Testing the harmonic approximation for a quadratic-plus-cubic potential on the line

(a) A particle on the line has H = −d²/dx² + V with V = |x|³/4 − x²/4 (ħ²/2m = 1). E₀ is its lowest energy. Let C be the estimate of E₀ from the harmonic approximation at the minimum of V. Prove or refute the claim E₀ ≥ C.
(b) As in (a), with V = 2|x|³ − x²/4.
(c) As in (a), with V = 4|x|³ − x²/4.

Bounds are rounded outwards (lower ones down, upper ones up), and in the proof C is rounded towards E₀. Gaps and percentages come from the rounded numbers as printed.

(a) The ground state has no node, so work among even states. By symmetry all formulas are written for x > 0.

V has its least value −1/27 at x = 2/3, where its second derivative in x is 1/2. So C = −1/27 + (1/2) = 25/54 > 0.462.

The state ψ = e^(−a²x²/2) has ⟨xⁿ⁺²⟩/⟨xⁿ⟩ = (n + 1)/(2a²) and ⟨x⟩ = 1/(√π·a), and kinetic energy a²/2. So ⟨H⟩ = a²/2 + 1/(4√π·a³) − 1/(8a²), which has a minimum near a = 0.749, and a = 3/4 gives E₀ ≤ 9/32 + 16/(27√π) − 2/9 < 0.394. That is less than C, so the claim is false.

A valid lower bound. For real W(x), integrating ‖ψ′ + Wψ‖² by parts gives H = A†A + U, with A = d/dx + W and U = V + W′ − W² (W(0) = 0 leaves no boundary term). As A†A ≥ 0, E₀ ≥ inf U, and a number lies under U if the difference can be written with no negative term. With W = ax, U = x³/4 − (a² + 1/4)x² + a, and inf U is largest near a = 0.407. For W = x/3,
  W′ = 1/3 and W² = x²/9
  U = x³/4 − 13x²/36 + 1/3
  U − 5/24 = x³/4 − 13x²/36 + 1/8 = (x − 1)²(x/4 + 1/8) + x²/72 ≥ 0
so E₀ ≥ 5/24 > 0.208.

So 0.208 ≤ E₀ ≤ 0.394, a gap of 44% of the zero-point energy (0.423). Numerically (uncertified) E₀ ≈ 0.3857. On the same scale the lower bound misses it by 42%, and the upper by 2.0%. C ≈ 0.4630 lies above the numerical E₀ by 18% of that scale.

(b) V has its least value −1/1728 at x = 1/12, where its second derivative in x is 1/2. So C = −1/1728 + (1/2) = 863/1728 < 0.500.

With W = ax, U = 2x³ − (a² + 1/4)x² + a, and inf U is largest near a = 1.28. For W = x,
  W′ = 1 and W² = x²
  U = 2x³ − 5x²/4 + 1
  U − 7/8 = 2x³ − 5x²/4 + 1/8 = (x − 1/2)²(2x + 1/2) + x²/4 ≥ 0
so E₀ ≥ 7/8 = 0.875. That exceeds C, so the claim is true here.

Upper bound. The mean energy of any trial state is at least E₀. The state ψ = e^(−a²x²/2) has ⟨xⁿ⁺²⟩/⟨xⁿ⟩ = (n + 1)/(2a²) and ⟨x⟩ = 1/(√π·a), and kinetic energy a²/2. So ⟨H⟩ = a²/2 + 2/(√π·a³) − 1/(8a²), which has a minimum near a = 1.25, and a = 5/4 gives E₀ ≤ 25/32 + 128/(125√π) − 2/25 < 1.279.

So 0.875 ≤ E₀ ≤ 1.279, a gap of 32% of the zero-point energy (1.27). Numerically (uncertified) E₀ ≈ 1.2704. On the same scale the lower bound misses it by 31%, and the upper by 0.68%. C ≈ 0.4994 lies below the numerical E₀ by 61% of that scale.

(c) V has its least value −1/6912 at x = 1/24, where its second derivative in x is 1/2. So C = −1/6912 + (1/2) = 3455/6912 < 0.500.

With W = ax, U = 4x³ − (a² + 1/4)x² + a, and inf U is largest near a = 1.73. For W = 2x,
  W′ = 2 and W² = 4x²
  U = 4x³ − 17x²/4 + 2
  U − 5/4 = 4x³ − 17x²/4 + 3/4 = (x − 3/4)²(4x + 1) + (3/4)(x − 1/2)² ≥ 0
so E₀ ≥ 5/4 = 1.25. That exceeds C, so the claim is true here.

Upper bound. The state ψ = e^(−a²x²/2) has ⟨xⁿ⁺²⟩/⟨xⁿ⟩ = (n + 1)/(2a²) and ⟨x⟩ = 1/(√π·a), and kinetic energy a²/2. So ⟨H⟩ = a²/2 + 4/(√π·a³) − 1/(8a²), which has a minimum near a = 1.45, and a = 17/12 gives E₀ ≤ 289/288 + 6912/(4913√π) − 18/289 < 1.735.

So 1.250 ≤ E₀ ≤ 1.735, a gap of 28% of the zero-point energy (1.72). Numerically (uncertified) E₀ ≈ 1.7214. On the same scale the lower bound misses it by 27%, and the upper by 0.79%. C ≈ 0.4999 lies below the numerical E₀ by 71% of that scale.